Glauber dynamics of the Ising model with mixed couplings in a field on the star lattice 3.12.12

Every site of the star lattice 3.12.12 (each site has 2 triangle bonds and 1 linking bond) has a spin + or −. A configuration's weight has a factor 3/5 per triangle bond with equal spins, 3/2 per linking bond with equal spins and 3 per +. At rate 1 each site is redrawn given the rest. Bound the generator's least nonzero decay rate Δ, for all large periodic systems whose sides are multiples of 6 cells.

All bounds and ranges are rounded outwards (lower limits down, upper ones up). The percentage width comes from the printed bounds.

Dobrushin's bound. A one-site difference between two coupled copies heals at rate 1. It spreads to a neighbour no faster than its influence, the total variation by which it changes that neighbour's law. So Δ ≥ 1 − Σ influence. Throughout, outside neighbours are treated as independent, even if shared or adjacent, which only adds cases. A site's law, as one neighbour (the partner) changes, with one row for each value of its odds:
other neighbours | odds +:− without the partner | P(+) if the partner is +, − | influence
triangle bond:
triangle +, linking + | 27:10 | 81/131, 9/11 | 288/1441
triangle +, linking − | 6:5 | 18/43, 2/3 | 32/129
triangle −, linking + | 15:2 | 9/11, 25/27 | 32/297
triangle −, linking − | 10:3 | 2/3, 50/59 | 32/177
linking bond:
triangle ++ | 27:25 | 81/131, 18/43 | 1125/5633
triangle +− | 3:1 | 9/11, 2/3 | 5/33
triangle −− | 25:3 | 25/27, 50/59 | 125/1593
With the largest influences rounded up, 1 − (2·32/129 + 1·0.1998) gives Δ ≥ 0.304.

Pairs. Minus the generator is a sum H of projectors hₓ = 1 − (conditional average over site x), which commute unless adjacent, so H² ≥ H + Σ{h,h′} over bonds. Also {h,h′} ≥ −c(h + h′), with c the two sites' maximal correlation given the rest. The largest distinct values:
bond | their odds without each other | joint weights | c²
triangle | 6:5, 6:5 | [[36,50], [50,25]] | 1600²/(86·75·86·75) = 1024/16641
linking | 27:25, 27:25 | [[729,450], [450,625]] | 253125²/(1179·1075·1179·1075) = 0.0399
So the largest c on each bond equals the largest influence, and this gains nothing on Dobrushin.

The coefficient of h may depend on the other sites, which h leaves alone. An exact check shows {h,h′} + ah + a′h′ ≥ 0 with these a, listed by the site's odds without its partner, for partner +, −:
linking bond: 27:25 → 0.23, 0.18; 3:1 → 0.2, 0.11; 25:3 → 0.19, 0
triangle bond: 27:10 → 0.18, 0.29; 6:5 → 0.2, 0.32; 15:2 → 0.1, 0.2; 10:3 → 0.16, 0.3
Over its bonds, a site's a add up to 0.23 + 2·0.18 = 0.59 amid triangle ++, linking +; 0.18 + 2·0.2 = 0.58 amid triangle ++, linking −; 0.2 + 0.29 + 0.1 = 0.59 amid triangle +−, linking +; 0.11 + 0.32 + 0.16 = 0.59 amid triangle +−, linking −; 0.19 + 2·0.2 = 0.59 amid triangle −−, linking +; 0 + 2·0.3 = 0.6 amid triangle −−, linking −. The largest possible sum is 0.6, so Δ ≥ 0.4.

Clusters. A semidefinite program shares the products in H² among the bonds and the connected sets of k sites, so that each set's Σb{h,h′} + Σah is ≥ 0 for every boundary. Then Δ ≥ 1 − Σa, summed over the sets that contain a site.
k | shapes | boundary cases | Δ ≥ (each a constant) | Δ ≥ (each a depends on the neighbours) | unknowns in the latter | seconds
2 | 2 | 16 | 0.304 | 0.427 | 14 | 0.02
3 | 2 | 44 | 0.567 | 0.612 | 46 | 0.09
4 | 3 | 82 | 0.591 | 0.621 | 76 | 0.6
5 | 3 | 148 | 0.600 | 0.624 | 125 | 6
Without the positive products of non-neighbours, k = 5 gives 0.616.

Upper bound. Δ ≤ ⟨H²⟩/⟨H⟩ for any test function. Take Σεₓuₓ, with u = 1, −1 on +, − and ε having phases in multiples of π/3 whose differences have mean cosine −1/2 on triangle bonds and 1 on linking bonds (averaging over the pattern's symmetric images gives every such bond that mean). With dₓ = hₓuₓ, the ratio is 1 + 2Σ_bonds Re(ε*ε′)⟨dd′⟩/Σ_sites |ε|²⟨d²⟩. Each average lies between its extremes over all boundary conditions of a surrounding patch:
patch | ⟨d²⟩ | ⟨dd′⟩ triangle | ⟨dd′⟩ linking | Δ ≤
6 sites (0.01 s) | 0.724 to 0.822 | 0.133 to 0.165 | −0.141 to −0.112 | 0.702
10 sites (0.02 s) | 0.764 to 0.794 | 0.145 to 0.157 | −0.138 to −0.127 | 0.658
14 sites (0.03 s) | 0.775 to 0.785 | 0.148 to 0.153 | −0.136 to −0.129 | 0.648
20 sites (0.6 s) | 0.776 to 0.781 | 0.149 to 0.152 | −0.133 to −0.13 | 0.643
Per cell, the last is 1 + (−6·0.149 − 6·0.13)/(6·0.781). So 0.624 ≤ Δ ≤ 0.643, a width of 3.0% of the upper bound.